Width of the second band of the optical superlattice −2 cos 2x − 3 cos 8x − 6 cos 10x

An atom on the infinite line has H = −d²/dx² + V with V = −2 cos 2x − 3 cos 8x − 6 cos 10x, of period π, in recoil units. Bound the width of band 2, counting the lowest as 1.

Bounds are rounded outwards (lower ones down, upper ones up). Percentages, and bounds on the width for this V, come from the printed numbers.

V is even, so by Floquet theory gap n lies between the levels aₙ and bₙ that grow out of cos nx and sin nx. Band 2 runs from max(a₁, b₁) to min(a₂, b₂), and bounding all four as below shows that these are b₁ and b₂. Adding the amplitudes gives V ≥ v = −11.

b₁ is the lowest level among sin x, sin 3x, sin 5x, …, where
V sin x = sin x − sin 3x + 1.5 sin 7x + 1.5 sin 9x − 3 sin 11x
V sin 3x = −sin x + 0.5 sin 5x + 3 sin 7x − 1.5 sin 11x − 3 sin 13x
V sin 5x = 0.5 sin 3x + 3 sin 5x − sin 7x − 1.5 sin 13x − 3 sin 15x
V sin 7x = 1.5 sin x + 3 sin 3x − sin 5x − sin 9x − 1.5 sin 15x − 3 sin 17x
Twice the mean of f(H − E)g, for f and g up to sin 7x, is the matrix

  [2 − E, −1, 0, 1.5]
  [−1, 9 − E, 0.5, 3]
  [0, 0.5, 28 − E, −1]
  [1.5, 3, −1, 49 − E]

At E = 1.79 its pivots in Gaussian elimination (exact in sign) are 0.210, 2.45, 26.1 and −5.89. As one is negative, min–max gives b₁ < 1.79. On the omitted waves H − E ≥ q² + v − E, where q ≥ 9 is the wave number. So the Schur complement is at least the matrix minus Σ uuᵀ/(q² + v − E), with u each wave's column of couplings. For the lower bound take E = 1.65:

omitted | u | denominator
sin 9x | (1.5, 0, 0, −1) | 81 − 11 − 1.65 = 68.35
sin 11x | (−3, −1.5, 0, 0) | 121 − 11 − 1.65 = 108.35
sin 13x | (0, −3, −1.5, 0) | 169 − 11 − 1.65 = 156.35
sin 15x | (0, 0, −3, −1.5) | 225 − 11 − 1.65 = 212.35
sin 17x | (0, 0, 0, −3) | 289 − 11 − 1.65 = 276.35

The entries that change are
(1, 1): 0.35 − 2.25/68.35 − 9/108.35 ≈ 0.234017
(1, 2): −1 − 4.5/108.35 ≈ −1.041532
(1, 4): 1.5 + 1.5/68.35 ≈ 1.521946
(2, 2): 7.35 − 2.25/108.35 − 9/156.35 ≈ 7.271671
(2, 3): 0.5 − 4.5/156.35 ≈ 0.471218
(3, 3): 26.35 − 2.25/156.35 − 9/212.35 ≈ 26.293226
(3, 4): −1 − 4.5/212.35 ≈ −1.021191
(4, 4): 47.35 − 1/68.35 − 2.25/212.35 − 9/276.35 ≈ 47.292206

The pivots become 0.234, 2.64, 26.2 and 0.865. As none is negative, b₁ ≥ 1.65.

b₂ is the lowest level among sin 2x, sin 4x, sin 6x, …, where
V sin 2x = −sin 4x + 1.5 sin 6x + 3 sin 8x − 1.5 sin 10x − 3 sin 12x
V sin 4x = −sin 2x + 1.5 sin 4x + 2 sin 6x − 1.5 sin 12x − 3 sin 14x
V sin 6x = 1.5 sin 2x + 2 sin 4x − sin 8x − 1.5 sin 14x − 3 sin 16x
V sin 8x = 3 sin 2x − sin 6x − sin 10x − 1.5 sin 16x − 3 sin 18x
Up to sin 8x the matrix is

  [4 − E, −1, 1.5, 3]
  [−1, 17.5 − E, 2, 0]
  [1.5, 2, 36 − E, −1]
  [3, 0, −1, 64 − E]

At E = 3.69 its pivots are 0.310, 10.6, 20.6 and −0.538. As one is negative, b₂ < 3.69. For the lower bound take E = 3.58:

omitted | u | denominator
sin 10x | (−1.5, 0, 0, −1) | 100 − 11 − 3.58 = 85.42
sin 12x | (−3, −1.5, 0, 0) | 144 − 11 − 3.58 = 129.42
sin 14x | (0, −3, −1.5, 0) | 196 − 11 − 3.58 = 181.42
sin 16x | (0, 0, −3, −1.5) | 256 − 11 − 3.58 = 241.42
sin 18x | (0, 0, 0, −3) | 324 − 11 − 3.58 = 309.42

The entries that change are
(1, 1): 0.42 − 2.25/85.42 − 9/129.42 ≈ 0.32412
(1, 2): −1 − 4.5/129.42 ≈ −1.03477
(1, 4): 3 − 1.5/85.42 ≈ 2.98244
(2, 2): 13.92 − 2.25/129.42 − 9/181.42 ≈ 13.85301
(2, 3): 2 − 4.5/181.42 ≈ 1.97520
(3, 3): 32.42 − 2.25/181.42 − 9/241.42 ≈ 32.37032
(3, 4): −1 − 4.5/241.42 ≈ −1.01864
(4, 4): 60.42 − 1/85.42 − 2.25/241.42 − 9/309.42 ≈ 60.36989

The pivots become 0.324, 10.5, 21.1 and 3.57. As none is negative, b₂ ≥ 3.58.

So 1.79 ≤ b₂ − b₁ ≤ 2.04. With other numbers of waves in each sector:

waves | b₁ | b₂ | uncertainty/width | time
1 | [−2.3, 2.1] | [3.09, 4.01] | 275% | 13 ms
2 | [1.62, 1.86] | [3.51, 3.93] | 34% | 2 ms
3 | [1.62, 1.86] | [3.55, 3.85] | 28% | 7 ms
4 | [1.65, 1.79] | [3.589, 3.689] | 12% | 2 ms
5 | [1.657, 1.752] | [3.591, 3.668] | 8.9% | 12 ms
6 | [1.6657, 1.6675] | [3.59736, 3.59787] | 0.12% | 2 ms
7 | [1.66583, 1.66597] | [3.59737, 3.59768] | 0.023% | 3 ms
8 | [1.66583, 1.66594] | [3.597384, 3.597464] | 0.0098% | 2 ms
9 | [1.665838, 1.665857] | [3.597386, 3.597413] | 0.0024% | 7 ms
10 | [1.665838, 1.665856] | [3.5973870, 3.5973970] | 0.0014% | 8 ms
11 | [1.66583901, 1.66583917] | [3.59738722, 3.59738726] | 1.0×10⁻⁵% | 7 ms

The width therefore lies in [1.93154805, 1.93154825], about 64% of the free value 4 − 1.

A band's Wannier function is centred on x = 0 if its two edges have the same parity, and on π/2 otherwise (Kohn, Zak). Certified with up to 24 waves, and rounded outwards:

band | bottom | top | centre
1 | a₀ ≥ −0.82 | a₁ ≤ −0.51 | 0
2 | b₁ ≥ 1.66 | b₂ ≤ 3.60 | 0
3 | a₂ ≥ 4.11 | a₃ ≤ 8.36 | 0
4 | b₃ ≥ 8.87 | a₄ ≤ 13.88 | π/2

Changing one amplitude:

amplitude of cos 10x | width of band 2
6 | [2.12, 2.13]
0 | [2.05, 2.06]
−3 | [1.99, 2.00]
−6 | [1.93, 1.94]
−12 | [1.76, 1.77]
−18 | [1.56, 1.57]